Euler–Rayleigh sums for a confined well in four dimensions

(a) A particle in four dimensions is kept in r < 1, with ψ = 0 at r = 1. It has H = p² − λv, with ħ = 1 and v = r. Enclose the coupling λ₁ above which it has a negative level. Also bound the next such coupling λ₂ with the same symmetry.
(b) As in (a), with v = r².
(c) As in (a), with v = r⁴.

Bounds are rounded outwards (lower ones down, upper ones up). Gaps and percentages come from the rounded numbers as printed.

(a) The lowest state f is radial. Here ∇²f = f″ + 3f′/r, with weight r³. The wall sets f(1) = 0. The regular solution of −∇²f = λvf is Σ(−λ)ᵏfₖ, with f₀ = 1, and each rⁿ in vfₖ puts rⁿ⁺²/((n + 2)(n + 4)) into fₖ₊₁. With cₖ = fₖ(1), Σ(−λ)ᵏcₖ is entire of order ½ and equals Π(1 − λ/λⱼ). Newton's identities give sₖ = Σλⱼ⁻ᵏ, and sₖ^(−1/k) < λ₁ < sₖ₋₁/sₖ.

Order 1:
  f₁ = r³/15
  c₁ = 1/15
  s₁ = c₁ = 1/15
so λ₁ ≥ 15.

Order 2:
  f₂ = r⁶/720
  c₂ = 1/720
  s₂ = c₁s₁ − 2c₂ = 1/225 − 1/360 = 1/600
so λ₁ ≥ 24.4 and λ₁ ≤ 40.

Order 3:
  f₃ = r⁹/71280
  c₃ = 1/71280
  s₃ = c₁s₂ − c₂s₁ + 3c₃ = 1/9000 − 1/10800 + 1/23760 = 1/16500
so λ₁ ≥ 25.45 and λ₁ ≤ 27.5.

Order 4:
  f₄ = r¹²/11975040
  c₄ = 1/11975040
  s₄ = c₁s₃ − c₂s₂ + c₃s₁ − 4c₄ = 1/247500 − 1/432000 + 1/1069200 − 1/2993760 = 43/18480000
so λ₁ ≥ 25.604 and λ₁ ≤ 26.047.

So 25.604 ≤ λ₁ ≤ 26.047, a gap of 1.7% of λ₁ itself. Numerically (uncertified) λ₁ ≈ 25.6382. On the same scale the lower bounds 15.000, 24.400, 25.450 and 25.604 miss it by 41%, 4.8%, 0.73% and 0.13%, and the upper bounds 40.000, 27.500 and 26.047 by 56%, 7.3% and 1.6%.

Removing the first term from s₂, which works best, gives λ₂ ≥ (1/600 − 1/26.047²)^(−1/2) ≥ 72, against about 95.9 (uncertified).

(b) Order 1:
  f₁ = r⁴/24
  c₁ = 1/24
  s₁ = c₁ = 1/24
so λ₁ ≥ 24.

Order 2:
  f₂ = r⁸/1920
  c₂ = 1/1920
  s₂ = c₁s₁ − 2c₂ = 1/576 − 1/960 = 1/1440
so λ₁ ≥ 37.9 and λ₁ ≤ 60.

Order 3:
  f₃ = r¹²/322560
  c₃ = 1/322560
  s₃ = c₁s₂ − c₂s₁ + 3c₃ = 1/34560 − 1/46080 + 1/107520 = 1/60480
so λ₁ ≥ 39.25 and λ₁ ≤ 42.

Order 4:
  f₄ = r¹⁶/92897280
  c₄ = 1/92897280
  s₄ = c₁s₃ − c₂s₂ + c₃s₁ − 4c₄ = 1/1451520 − 1/2764800 + 1/7741440 − 1/23224320 = 1/2419200
so λ₁ ≥ 39.438 and λ₁ ≤ 40.

So 39.438 ≤ λ₁ ≤ 40.000, a gap of 1.4% of λ₁ itself. Numerically (uncertified) λ₁ ≈ 39.4784. On the same scale the lower bounds 24.000, 37.900, 39.250 and 39.438 miss it by 39%, 4.0%, 0.58% and 0.10%, and the upper bounds 60.000, 42.000 and 40.000 by 52%, 6.4% and 1.3%.

Removing the first term from s₂, which works best, gives λ₂ ≥ (1/1440 − 1/40²)^(−1/2) ≥ 120, against about 157.9 (uncertified).

(c) Order 1:
  f₁ = r⁶/48
  c₁ = 1/48
  s₁ = c₁ = 1/48
so λ₁ ≥ 48.

Order 2:
  f₂ = r¹²/8064
  c₂ = 1/8064
  s₂ = c₁s₁ − 2c₂ = 1/2304 − 1/4032 = 1/5376
so λ₁ ≥ 73.3 and λ₁ ≤ 112.

Order 3:
  f₃ = r¹⁸/2903040
  c₃ = 1/2903040
  s₃ = c₁s₂ − c₂s₁ + 3c₃ = 1/258048 − 1/387072 + 1/967680 = 1/430080
so λ₁ ≥ 75.48 and λ₁ ≤ 80.

Order 4:
  f₄ = r²⁴/1811496960
  c₄ = 1/1811496960
  s₄ = c₁s₃ − c₂s₂ + c₃s₁ − 4c₄ = 1/20643840 − 1/43352064 + 1/139345920 − 1/452874240 = 19/626196480
so λ₁ ≥ 75.768 and λ₁ ≤ 76.632.

So 75.768 ≤ λ₁ ≤ 76.632, a gap of 1.1% of λ₁ itself. Numerically (uncertified) λ₁ ≈ 75.8251. On the same scale the lower bounds 48.000, 73.300, 75.480 and 75.768 miss it by 37%, 3.3%, 0.46% and 0.075%, and the upper bounds 112.000, 80.000 and 76.632 by 48%, 5.5% and 1.1%.

Removing the first term from s₂, which works best, gives λ₂ ≥ (1/5376 − 1/76.632²)^(−1/2) ≥ 252.1, against about 327.5 (uncertified).